Frustrating spins 1/2 on a 13-site fragment of the face-centred cubic lattice

All 13 sites have spin s = 1/2. H = Σ J Sᵢ·Sⱼ over 24 bonds:
J = 1 on 1–2, 1–3, 2–7, 3–7, 4–5, 4–6, 5–7, 6–7, 7–8, 7–9, 7–11, 7–12, 8–10, 9–10, 11–13, 12–13
J = x on 2–5, 2–8, 3–6, 3–9, 5–11, 6–12, 8–11, 9–12
As x rises from 0, bound the first point x* at which the ground state's total spin changes.

Bounds are rounded outwards (lower ones down, upper ones up), and the intercepts and slopes of the states' lines are rounded up. Percentages come from the printed bounds.

Write H = A + xB. For x ≤ 0, Lieb–Mattis applies to the sublattices {1,4,7,10,13} and {2,3,5,6,8,9,11,12}, of spins 5×1/2 = 5/2 and 8×1/2 = 4, so S = 3/2. Let E be the lowest energy with S = 3/2, and F that of the other 6 sectors. Certified diagonalization (0.2 s) gives, at x = 0:
S | multiplets | energy ≥ | slope ⟨B⟩ ≤
1/2 | 429 | −5.509 | −0.618
3/2 | 572 | −6.131 | 1.295
5/2 | 429 | −4.941 | 1.627
7/2 | 208 | −3.584 | 1.877
9/2 | 65 | −2.125 | 1.997
The 2 sectors left out have energy ≥ −0.582.

Split B into solvable pieces, with S(…) summing spins:
  S(2,11)·S(5,8) ≥ −1×(1 + 1) = −2; likewise S(3,12)·S(6,9)
So B ≥ −2×2 = −4. By Weyl, F ≥ −5.509 − 4x while E's state at x = 0 gives E ≤ −6.13 + 1.295x, so x* ≥ 0.621/5.295 ≥ 0.117.

E and F are concave, so they lie above their chords and below their states' lines ⟨A⟩ + x⟨B⟩. The spin holds while one of E's lines is under F's chords, and has changed once one of F's lines is under E's chords. A coarse scan first finds the spin changed at x = 0.5, so start there.
x = 0.5: E ≥ −5.643 with line −5.881 + 0.479x, and F ≥ −5.944 (S = 1/2) with line −5.364 − 1.158x.
  −6.13 + 1.295x minus F's chord is −0.621 at 0 and 0.4615 at 0.5, so x* ≥ 0.5×0.621/1.0825 ≥ 0.286.
  −5.364 − 1.158x minus E's chord is 0.767 at 0 and −0.3 at 0.5, so x* ≤ 0.5×0.767/1.067 ≤ 0.360.
x = 0.32: E ≥ −5.771 with line −6.06 + 0.906x, and F ≥ −5.756 (S = 1/2) with line −5.454 − 0.939x.
  [0, 0.32] is safe: at worst, at 0.32, −5.770 < −5.756.
  −6.06 + 0.906x minus F's chord is −0.01408 at 0.32 and 0.337 at 0.5, so x* ≥ 0.32 + 0.18×0.01408/0.35108 ≥ 0.3272.
  −5.454 − 0.939x minus E's chord is 0.01652 at 0.32 and −0.2805 at 0.5, so x* ≤ 0.32 + 0.18×0.01652/0.29702 ≤ 0.3301.
x = 0.331: E ≥ −5.7605 with line −6.0538 + 0.8862x, and F ≥ −5.7659 (S = 1/2) with line −5.4508 − 0.9517x.
  −6.0538 + 0.8862x minus F's chord is −0.014216 at 0.32 and 0.0054322 at 0.331, so x* ≥ 0.32 + 0.011×0.014216/0.0196482 ≥ 0.3279.
  −5.4508 − 0.9517x minus E's chord is 0.015656 at 0.32 and −0.0053127 at 0.331, so x* ≤ 0.32 + 0.011×0.015656/0.0209687 ≤ 0.3283.

So 0.3279 ≤ x* ≤ 0.3283. The width is 0.12% of the lower end, and Weyl's bound reached 36% of that end. To first order in x, S = 1/2 would cross at (−5.509 + 6.131)/(1.295 + 0.618) ≈ 0.325. Classical spins start to cant near 0.250. Further diagonalization finds a ground state with S = 1/2 at x = 0.329, 0.5, 1, 1.5, 2, 3, 5 and 10.